Effective mass along ∇x from the ground state's density, in a square lattice with plane group p4

In the infinite continuum, H = −∇² + (∇²√ρ)/√ρ has ground state √ρ, where

ρ = 1 + 0.4 C₁ + 0.2 C₂ + 0.3 C₃
C₁ = cos x cos y
C₂ = cos(2x + y) + cos(x − 2y)
C₃ = cos(2x − y) + cos(x + 2y)

For small k along ∇x the lowest band is φ|k|². Bound φ = m/m*, which is also a mean-field condensate's superfluid fraction at this density.

Bounds are rounded outwards (lower ones down, upper ones up). Percentages come from the printed numbers.

For periodic u, the state √ρ exp(iκ(x + u)) has energy κ²J, where J = ⟨ρ|∇(x + u)|²⟩ is a mean over the cell. The best u is exact to order κ², so φ = min J. Subdivision and a term-by-term estimate prove 0.27 ≤ ρ ≤ 2.4, so φ ≥ 0.27. By Cauchy–Schwarz, any conserved current also gives a lower bound. A uniform one gives φ ≥ 1/⟨1/ρ⟩ ≥ 0.81, and straight streamlines (Leggett) the mean of each line's harmonic mean, φ ≥ 0.82. At fixed x, ρ averages to 1, so no u(x) improves on φ ≤ 1.

Any u has a residual r = ∇·ρ∇(x + u), and correcting it would lower J by exactly ⟨r (−∇·ρ∇)⁻¹ r⟩. Replacing ρ there by its extremes puts the minimum between J − R/0.27 and J − R/2.4, where R = ⟨r (−∇²)⁻¹ r⟩. These 27 waves are needed, with −∇²f = tf:

wave | t | mean square
f₁ = sin(x + y) | 2 | 1/2
f₂ = sin(x − y) | 2 | 1/2
f₃ = sin(2x + y) | 5 | 1/2
f₄ = sin(2x − y) | 5 | 1/2
f₅ = sin(x + 2y) | 5 | 1/2
f₆ = sin(x − 2y) | 5 | 1/2
f₇ = sin x | 1 | 1/2
f₈ = sin y | 1 | 1/2
f₉ = sin 2x | 4 | 1/2
f₁₀ = sin 2y | 4 | 1/2
f₁₁ = sin(2x + 2y) | 8 | 1/2
f₁₂ = sin(2x − 2y) | 8 | 1/2
f₁₃ = sin 3x | 9 | 1/2
f₁₄ = sin 3y | 9 | 1/2
f₁₅ = sin(3x + y) | 10 | 1/2
f₁₆ = sin(3x − y) | 10 | 1/2
f₁₇ = sin(x + 3y) | 10 | 1/2
f₁₈ = sin(x − 3y) | 10 | 1/2
f₁₉ = sin(3x + 2y) | 13 | 1/2
f₂₀ = sin(3x − 2y) | 13 | 1/2
f₂₁ = sin(2x + 3y) | 13 | 1/2
f₂₂ = sin(2x − 3y) | 13 | 1/2
f₂₃ = sin 4x | 16 | 1/2
f₂₄ = sin(3x + 3y) | 18 | 1/2
f₂₅ = sin(3x − 3y) | 18 | 1/2
f₂₆ = sin(4x + 2y) | 20 | 1/2
f₂₇ = sin(4x − 2y) | 20 | 1/2

∇x·∇C₁ = −0.5 f₁ − 0.5 f₂, ∇x·∇C₂ = −2 f₃ − f₆ and ∇x·∇C₃ = −2 f₄ − f₅. So u = 0 has r = −0.2 f₁ − 0.2 f₂ − 0.4 f₃ − 0.6 f₄ − 0.3 f₅ − 0.2 f₆ and R = 0.2²×(1/2)/2 + 0.2²×(1/2)/2 + 0.4²×(1/2)/5 + 0.6²×(1/2)/5 + 0.3²×(1/2)/5 + 0.2²×(1/2)/5 ≈ 0.08500, giving 0.685 ≤ φ ≤ 0.965, which gains nothing from below. Next vary u in f₁, f₂, f₃ and f₄.

−∇·(C₁∇f₁) = (1/2) f₉ + (1/2) f₁₀ + f₁₁
−∇·(C₂∇f₁) = (1/2) f₄ + (1/2) f₇ + (3/2) f₁₄ + (5/2) f₁₉
−∇·(C₃∇f₁) = −(1/2) f₆ + (1/2) f₈ + (3/2) f₁₃ + (5/2) f₂₁
−∇·(C₁∇f₂) = (1/2) f₉ − (1/2) f₁₀ + f₁₂
−∇·(C₂∇f₂) = −(1/2) f₅ − (1/2) f₈ + (3/2) f₁₃ + (5/2) f₂₂
−∇·(C₃∇f₂) = (1/2) f₃ + (1/2) f₇ − (3/2) f₁₄ + (5/2) f₂₀
−∇·(C₁∇f₃) = f₅ + (1/2) f₇ + (3/2) f₁₃ + 2 f₁₉
−∇·(C₂∇f₃) = (5/2) f₁₆ + (5/2) f₁₇ + 5 f₂₆
−∇·(C₃∇f₃) = (1/2) f₂ + f₁₀ + 4 f₂₃ + (9/2) f₂₄
−∇·(C₁∇f₄) = f₆ + (1/2) f₇ + (3/2) f₁₃ + 2 f₂₀
−∇·(C₂∇f₄) = (1/2) f₁ − f₁₀ + 4 f₂₃ + (9/2) f₂₅
−∇·(C₃∇f₄) = (5/2) f₁₅ + (5/2) f₁₈ + 5 f₂₇

With coefficients c₁, c₂, c₃ and c₄, J = 1 + 0.2 c₁ + 0.2 c₂ + 0.4 c₃ + 0.6 c₄ + c₁² + 0.1 c₁c₄ + c₂² + 0.15 c₂c₃ + 2.5 c₃² + 2.5 c₄². Near its minimum, u = −0.09 f₁ − 0.09 f₂ − 0.08 f₃ − 0.12 f₄ has J ≈ 0.9304 and
r = −0.008 f₁ − 0.008 f₂ + 0.0135 f₃ + 0.009 f₄ − 0.277 f₅ − 0.1655 f₆ + 0.0625 f₇ + 0.0045 f₈ + 0.036 f₉ + 0.036 f₁₁ + 0.036 f₁₂ + 0.1875 f₁₃ − 0.0135 f₁₄ + 0.09 f₁₅ + 0.04 f₁₆ + 0.04 f₁₇ + 0.09 f₁₈ + 0.109 f₁₉ + 0.1635 f₂₀ + 0.0675 f₂₁ + 0.045 f₂₂ + 0.192 f₂₃ + 0.108 f₂₄ + 0.108 f₂₅ + 0.08 f₂₆ + 0.18 f₂₇.
Then R ≈ 0.0202 (its largest parts being 38% from f₅, 14% from f₆ and 9.7% from f₁₃), so 0.855 ≤ φ ≤ 0.922. The best u has the symmetry of ∇x·∇ρ, and all such waves up to a cutoff give:

symmetrized waves in u | J ≤ | φ ≥ | φ ≤ | width/(1 − φ) | time
10 with t ≤ 5 | 0.918 | 0.885 | 0.914 | 32% | 0.5 ms
22 with t ≤ 13 | 0.913 | 0.899 | 0.911 | 13% | 0.6 ms
50 with t ≤ 32 | 0.90834 | 0.90731 | 0.90823 | 1.0% | 0.5 ms
112 with t ≤ 72 | 0.908005 | 0.907961 | 0.908000 | 0.042% | 0.9 ms
248 with t ≤ 157 | 0.90798880 | 0.90798840 | 0.90798876 | 0.00039% | 3 ms

So 1.10133521 ≤ m*/m ≤ 1.10133566. Second order in ρ − 1 gives 1 − 0.08500, which is provably too high, by about 7.6% of 1 − φ.

Changing the modulation gives:

ρ | second order | certified φ
1 + 0.2 C₁ + 0.1 C₂ + 0.15 C₃ | 0.9788 | [0.9786, 0.9787]
1 − 0.2 C₁ − 0.1 C₂ − 0.15 C₃ | 0.9788 | [0.9769, 0.9770]
1 + 0.4 C₁ + 0.3 C₃ | 0.9350 | [0.9272, 0.9273]
1 + 0.4 C₁ + 0.2 C₂ | 0.9600 | [0.9572, 0.9573]